Effective mass along ∇x from the ground state's density, in a square lattice with plane group p4

In the infinite continuum, H = −∇² + (∇²√ρ)/√ρ has ground state √ρ, where

ρ = 1 + 0.2 C₁ + 0.2 C₂
C₁ = cos x + cos y
C₂ = cos(2x + y) + cos(x − 2y)

For small k along ∇x the lowest band is φ|k|². Bound φ = m/m*, which is also a mean-field condensate's superfluid fraction at this density.

Bounds are rounded outwards (lower ones down, upper ones up). Percentages come from the printed numbers.

For periodic u, the state √ρ exp(iκ(x + u)) has energy κ²J, where J = ⟨ρ|∇(x + u)|²⟩ is a mean over the cell. The best u is exact to order κ², so φ = min J. Term by term, 0.2 ≤ ρ ≤ 1.8, so φ ≥ 0.2. By Cauchy–Schwarz, any conserved current also gives a lower bound. A uniform one gives φ ≥ 1/⟨1/ρ⟩ ≥ 0.89, and straight streamlines (Leggett) the mean of each line's harmonic mean, φ ≥ 0.92. At fixed x, ρ averages to 1 + 0.2 cos x, so the best u(x) gives the harmonic mean of that, φ ≤ 0.980.

Any u has a residual r = ∇·ρ∇(x + u), and correcting it would lower J by exactly ⟨r (−∇·ρ∇)⁻¹ r⟩. Replacing ρ there by its extremes puts the minimum between J − R/0.2 and J − R/1.8, where R = ⟨r (−∇²)⁻¹ r⟩. These 15 waves are needed, with −∇²f = tf:

wave | t | mean square
f₁ = sin x | 1 | 1/2
f₂ = sin(2x + y) | 5 | 1/2
f₃ = sin(x − 2y) | 5 | 1/2
f₄ = sin(x + y) | 2 | 1/2
f₅ = sin(x − y) | 2 | 1/2
f₆ = sin 2x | 4 | 1/2
f₇ = sin 2y | 4 | 1/2
f₈ = sin(2x + 2y) | 8 | 1/2
f₉ = sin(2x − 2y) | 8 | 1/2
f₁₀ = sin(3x + y) | 10 | 1/2
f₁₁ = sin(3x − y) | 10 | 1/2
f₁₂ = sin(x + 3y) | 10 | 1/2
f₁₃ = sin(x − 3y) | 10 | 1/2
f₁₄ = sin(4x + 2y) | 20 | 1/2
f₁₅ = sin(2x − 4y) | 20 | 1/2

∇x·∇C₁ = −f₁ and ∇x·∇C₂ = −2 f₂ − f₃. So u = 0 has r = −0.2 f₁ − 0.4 f₂ − 0.2 f₃ and R = 0.2²×(1/2)/1 + 0.4²×(1/2)/5 + 0.2²×(1/2)/5 ≈ 0.04000, giving 0.800 ≤ φ ≤ 0.978, which gains nothing from below. Next vary u in f₁, f₂ and f₃.

−∇·(C₁∇f₁) = (1/2) f₄ + (1/2) f₅ + f₆
−∇·(C₂∇f₁) = (1/2) f₄ + f₉ + (3/2) f₁₀
−∇·(C₁∇f₂) = (3/2) f₄ + 2 f₆ + 3 f₈ + (7/2) f₁₀
−∇·(C₂∇f₂) = (5/2) f₁₁ + (5/2) f₁₂ + 5 f₁₄
−∇·(C₁∇f₃) = (3/2) f₅ − 2 f₇ + 3 f₉ + (7/2) f₁₃
−∇·(C₂∇f₃) = (5/2) f₁₁ − (5/2) f₁₂ + 5 f₁₅

With coefficients c₁, c₂ and c₃, J = 1 + 0.2 c₁ + 0.4 c₂ + 0.2 c₃ + 0.5 c₁² + 2.5 c₂² + 2.5 c₃². Near its minimum, u = −0.2 f₁ − 0.08 f₂ − 0.04 f₃ has J ≈ 0.9600 and
r = 0.064 f₄ + 0.032 f₅ + 0.072 f₆ − 0.016 f₇ + 0.048 f₈ + 0.064 f₉ + 0.116 f₁₀ + 0.06 f₁₁ + 0.02 f₁₂ + 0.028 f₁₃ + 0.08 f₁₄ + 0.04 f₁₅.
Then R ≈ 0.003472 (its largest parts being 29% from f₄, 19% from f₁₀ and 19% from f₆), so 0.942 ≤ φ ≤ 0.959. The best u has the symmetry of ∇x·∇ρ, and all such waves up to a cutoff give:

symmetrized waves in u | J ≤ | φ ≥ | φ ≤ | width/(1 − φ) | time
10 with t ≤ 5 | 0.9579 | 0.9491 | 0.9570 | 18% | 0.9 ms
22 with t ≤ 13 | 0.9562 | 0.9541 | 0.9559 | 4.0% | 0.8 ms
50 with t ≤ 32 | 0.95557 | 0.95544 | 0.95556 | 0.27% | 1 ms
112 with t ≤ 72 | 0.9555270 | 0.9555221 | 0.9555265 | 0.0099% | 6 ms
248 with t ≤ 157 | 0.95552520 | 0.95552515 | 0.95552520 | 0.00011% | 8 ms

So 1.04654487 ≤ m*/m ≤ 1.04654493. Second order in ρ − 1 gives 1 − 0.04000, which is provably too high, by about 10% of 1 − φ.

Changing the modulation gives:

ρ | second order | certified φ
1 + 0.1 C₁ + 0.1 C₂ | 0.9900 | [0.9897, 0.9898]
1 + 0.2 C₂ | 0.9800 | [0.9795, 0.9796]
1 + 0.2 C₁ | 0.9800 | [0.9795, 0.9796]